Two strictly correlated electrons in a dome-shaped cloud with a Gaussian core

In continuous three-dimensional space, two electrons have a density ρ that is the sum of a part ∝ exp(−r²), holding 1, and a part ∝ (1 − r²/16)³ for r < 4, holding 1. Pairs at distance d repel with w = exp(−d/5)/d. V is the least mean repulsion of any plan, a joint distribution of the two positions with density ρ.

Bounds on the repulsion are rounded outwards (lower ones down, upper ones up). Gaps come from the printed numbers.

The distance is at most r₁ + r₂, with equality on opposite sides of the centre. Its mean is therefore at most ∫rρ ≈ 1·1.128 + 1·1.96875 ≈ 3.097, and as w is falling and convex, V ≥ w(∫rρ) ≥ 0.173. Convexity also makes it best to match small radii with large ones, since swapping partners brings two distances closer together whenever one pair has both larger radii. With N(r) the mean number within r, the optimal plan has N(r₁) = t and N(r₂) = 2 − t, for t uniform in (0, 1). The two radii meet at r = 1.44.

To bound its energy, cut t into K equal slices. Since w is convex, a pair's mean repulsion in a slice is at least w at its mean distance (Jensen), and at most the chord of w there, drawn across all distances that the positions' ranges allow (w at the least, if they are unbounded). For K = 5, with the chords from unrounded radii:
t | inner radius | outer radius | mean distance | repulsion ≥ | ≤
0 to 0.2 | 0 to 0.666 | 2.61 to ∞ | 0.4859 + 2.948 | 0.1465 | 0.2275
0.2 to 0.4 | 0.666 to 0.887 | 2.21 to 2.61 | 0.7814 + 2.398 | 0.1665 | 0.1695
0.4 to 0.6 | 0.887 to 1.07 | 1.91 to 2.21 | 0.9817 + 2.052 | 0.1796 | 0.1818
0.6 to 0.8 | 1.07 to 1.25 | 1.66 to 1.91 | 1.164 + 1.778 | 0.1887 | 0.1906
0.8 to 1 | 1.25 to 1.44 | 1.44 to 1.66 | 1.349 + 1.548 | 0.1933 | 0.1951

Averaging over the slices, with the last upper bound standing for V in gap/V:
K | V ≥ | V ≤ | gap/V | time
1 | 0.173 | 0.519 | 198% | <0.01 s
2 | 0.174 | 0.263 | 51% | <0.01 s
5 | 0.17492 | 0.19290 | 10% | 0.02 s
20 | 0.17506 | 0.17713 | 1.2% | 0.04 s
100 | 0.175074 | 0.175275 | 0.11% | 0.1 s
500 | 0.1750751 | 0.1750968 | 0.012% | 0.7 s

The dual certificate is the Kantorovich potential u, with u′(r) = w′(r + f), where f is the partner's radius, and u(∞) = 0. Then u(r₁) + u(r₂) − w(d) is greatest on the plan, where it equals 0.432, so V = ∫ρu − 0.432. Uncertified values:
r | N(r) | f | w(r + f) | u(r) | u(f)
0.23 | 0.010 | 3.44 | 0.131 | 0.419 | 0.144
0.4 | 0.050 | 3.11 | 0.141 | 0.408 | 0.165
0.6 | 0.153 | 2.73 | 0.154 | 0.394 | 0.193
0.78 | 0.296 | 2.399 | 0.167 | 0.379 | 0.220
0.94 | 0.455 | 2.12 | 0.177 | 0.365 | 0.245
1.1 | 0.629 | 1.87 | 0.186 | 0.349 | 0.269
1.2 | 0.740 | 1.73 | 0.190 | 0.339 | 0.284
1.3 | 0.849 | 1.60 | 0.193 | 0.328 | 0.297
1.5 | 1.055 | 1.39 | 0.194 | 0.307 | 0.319
1.8 | 1.319 | 1.15 | 0.188 | 0.276 | 0.344
2.2 | 1.594 | 0.893 | 0.174 | 0.237 | 0.369
2.7 | 1.836 | 0.617 | 0.155 | 0.195 | 0.392